Sturmian bounds for Li₂H₄⁹⁺ as a piece of the triangular lattice

Nuclei 1–6, of charges 1, 3, 1, 3, 1, 1, are fixed in the xy plane at (0,0), (2,0), (3,1), (5,1), (7,1) and (8,2), with x in units of 0.25 and y in units of 0.25√3. An electron in ℝ³, at distances r₁, …, r₆ from them, has H = −½Δ − 1/r₁ − 3/r₂ − 1/r₃ − 3/r₄ − 1/r₅ − 1/r₆ in atomic units. We enclose its ground energy E.

Bounds are rounded outwards (lower ones down, upper ones up), and the ratios Mv/v up for E's lower bound and down for its upper one. Gaps and percentages of −E come from the printed bounds.

The point group is Cs, and no two sites are equivalent. The table gives the distances Rᵢⱼ, the potential of the other charges Zⱼ, and ⟨H⟩ (rounded up) in each nucleus's own 1s orbital. Distances, overlaps and matrices are shown rounded, but used unrounded.
site | to 1 | to 2 | to 3 | to 4 | to 5 | to 6 | Σ Zⱼ/Rᵢⱼ | 1s energy
1 | 0 | 0.5 | 0.866 | 1.32 | 1.80 | 2.18 | 10.4 | −6.80
2 | 0.5 | 0 | 0.5 | 0.866 | 1.32 | 1.73 | 8.80 | −12.7
3 | 0.866 | 0.5 | 0 | 0.5 | 1 | 1.32 | 14.9 | −8.01
4 | 1.32 | 0.866 | 0.5 | 0 | 0.5 | 0.866 | 9.37 | −13.2
5 | 1.80 | 1.32 | 1 | 0.5 | 0 | 0.5 | 11.8 | −7.22
6 | 2.18 | 1.73 | 1.32 | 0.866 | 0.5 | 0 | 8.41 | −6.37
Site 4 gives E ≤ −13.2, and merging all 10 units of charge gives E ≥ −50.

In the inner product of −½Δ + k²/2, k/rᵢ = Σₙ Pᵢₙ/n, where Pᵢₙ projects on the n² Sturmians of shell n about site i (hydrogen orbitals, all with exponent k). So H ≥ −k²/2 exactly when K = Σ ZᵢPᵢₙ/n is at most k (Birman–Schwinger). Past shell N, replacing 1/n by 1/(N+1) raises K and gives a lower bound on E, while replacing it by 0 gives an upper bound. As Σₙ Pᵢₙ = 1, either leaves a finite matrix.

For N = 1, K ≤ 5 + ½Σ ZᵢPᵢ₁, and that sum's nonzero eigenvalues are those of Mᵢⱼ = S(Rᵢⱼ)Zⱼ, with the overlap S(R) = (1+kR)e^(−kR). For a positive v, the top one lies between the least and greatest (Mv)ᵢ/vᵢ (Collatz–Wielandt). At k = 6.7, S(0.5) = 0.153, S(0.866) = 0.021, S(1) = 0.0095, S(1.32) = 0.0014 and the rest are under 0.0005. Here are M and a v:
M | 1 | 2 | 3 | 4 | 5 | 6 | v | Mv/v
1 | 1 | 0.458 | 0.021 | 0.004 | <0.001 | <0.001 | 1 | 1.483
2 | 0.153 | 3 | 0.153 | 0.062 | 0.001 | <0.001 | 1 | 3.369
3 | 0.021 | 0.458 | 1 | 0.458 | 0.009 | 0.001 | 1 | 1.948
4 | 0.001 | 0.062 | 0.153 | 3 | 0.153 | 0.021 | 1 | 3.389
5 | <0.001 | 0.004 | 0.009 | 0.458 | 1 | 0.153 | 1 | 1.625
6 | <0.001 | <0.001 | 0.001 | 0.062 | 0.153 | 1 | 1 | 1.217
So K ≤ 5 + 3.389/2 ≤ 6.7, and E ≥ −22.445.
For the upper bound, K ≥ Σ ZᵢPᵢ₁. At k = 3.9, S(0.5) = 0.420, S(0.866) = 0.149, S(1) = 0.099, S(1.32) = 0.035, S(1.73) = 0.0090, S(1.80) = 0.0071 and S(2.18) = 0.0019. Here are M and a v:
M | 1 | 2 | 3 | 4 | 5 | 6 | v | Mv/v
1 | 1 | 1.259 | 0.149 | 0.106 | 0.007 | 0.002 | 2 | 4.090
2 | 0.420 | 3 | 0.420 | 0.448 | 0.035 | 0.009 | 4 | 4.209
3 | 0.149 | 1.259 | 1 | 1.259 | 0.099 | 0.035 | 4 | 3.966
4 | 0.035 | 0.448 | 0.420 | 3 | 0.420 | 0.149 | 5 | 3.906
5 | 0.007 | 0.106 | 0.099 | 1.259 | 1 | 0.420 | 2 | 4.775
6 | 0.002 | 0.027 | 0.035 | 0.448 | 0.420 | 1 | 1 | 4.334
So K reaches 3.906 ≥ 3.9, and E ≤ −7.605.

More shells, with k tuned, give these bounds in interval arithmetic. Only functions invariant under Cs are needed, as the ground state is positive.
N | functions | tail 10/(N+1) | lower | upper | gap/(−E) | time
1 | 6 | 5 | −21.7 | −7.9 | 97% | 40 ms
2 | 24 | 10/3 | −16.3 | −10.7 | 39% | 30 ms
3 | 60 | 5/2 | −15.0 | −12.6 | 17% | 40 ms
4 | 120 | 2 | −14.6 | −13.5 | 7.7% | 50 ms
6 | 336 | 10/7 | −14.38 | −14.09 | 2.0% | 0.1 s
8 | 720 | 10/9 | −14.33 | −14.20 | 0.91% | 0.6 s
11 | 1716 | 5/6 | −14.304 | −14.256 | 0.34% | 5.0 s
From N = 6 to 11 the gap falls like N^−3.0. The upper bound passes site 4's −13.2 by N = 4. An uncertified Ritz calculation in 312 Gaussians gives −14.286.

A cut only misprices the weight beyond it. Here, uncertified, are the N = 11 trial state's weights ⟨Pᵢₙ⟩ in percent, the Gaussians' ⟨1/rᵢ⟩ = −∂E/∂Zᵢ, and the same derivative of the N = 2 lower bound.
site | n=1 | 2 | 3 | 4 | 5 | 6 | n>6 | ⟨1/rᵢ⟩ | at N=2
1 | 3.9 | 16.7 | 26.9 | 21.5 | 13.4 | 6.8 | 10.8 | 1.15 | 1.80
2 | 33.6 | 24.4 | 21.3 | 11.6 | 3.8 | 1.9 | 3.4 | 2.11 | 3.09
3 | 35.2 | 42.5 | 14.4 | 4.3 | 1.3 | 0.6 | 1.7 | 2.29 | 2.47
4 | 49.9 | 24.0 | 14.8 | 6.2 | 2.1 | 1.0 | 2.0 | 2.54 | 3.18
5 | 7.0 | 23.8 | 30.4 | 18.5 | 9.0 | 4.1 | 7.2 | 1.34 | 1.82
6 | 0.7 | 5.6 | 18.5 | 27.4 | 20.7 | 10.9 | 16.2 | 0.883 | 1.58
So ⟨−½Δ⟩ ≈ −14.29 + 1.15 + 3×2.11 + 2.29 + 3×2.54 + 1.34 + 0.883 ≈ 5.3. Cutting only some sites from 8 shells to 2 drops the lower bound from −14.33 to −14.76 for {2} (3.0% of −E), −14.75 for {6} (2.9%), −14.63 for {1} (2.1%), −14.60 for {4} (1.9%), −14.55 for {5} (1.5%) and −14.38 for {3} (0.35%).

Taking one nucleus away, with the others fixed, releases its repulsion less the rise in E:
removed | N | new E | repulsion lost | net energy released
1 | 10 | [−13.245, −13.197] | [10.436, 10.437] | [9.329, 9.426]
2 | 10 | [−10.107, −10.063] | [26.392, 26.393] | [22.151, 22.244]
3 | 10 | [−12.169, −12.103] | [14.910, 14.911] | [12.70, 12.83]
4 | 10 | [−9.573, −9.499] | [28.124, 28.125] | [23.31, 23.45]
5 | 10 | [−13.093, −13.035] | [11.822, 11.823] | [10.55, 10.66]
6 | 10 | [−13.456, −13.409] | [8.410, 8.411] | [7.515, 7.611]
Losing nucleus 4 provably releases most among these.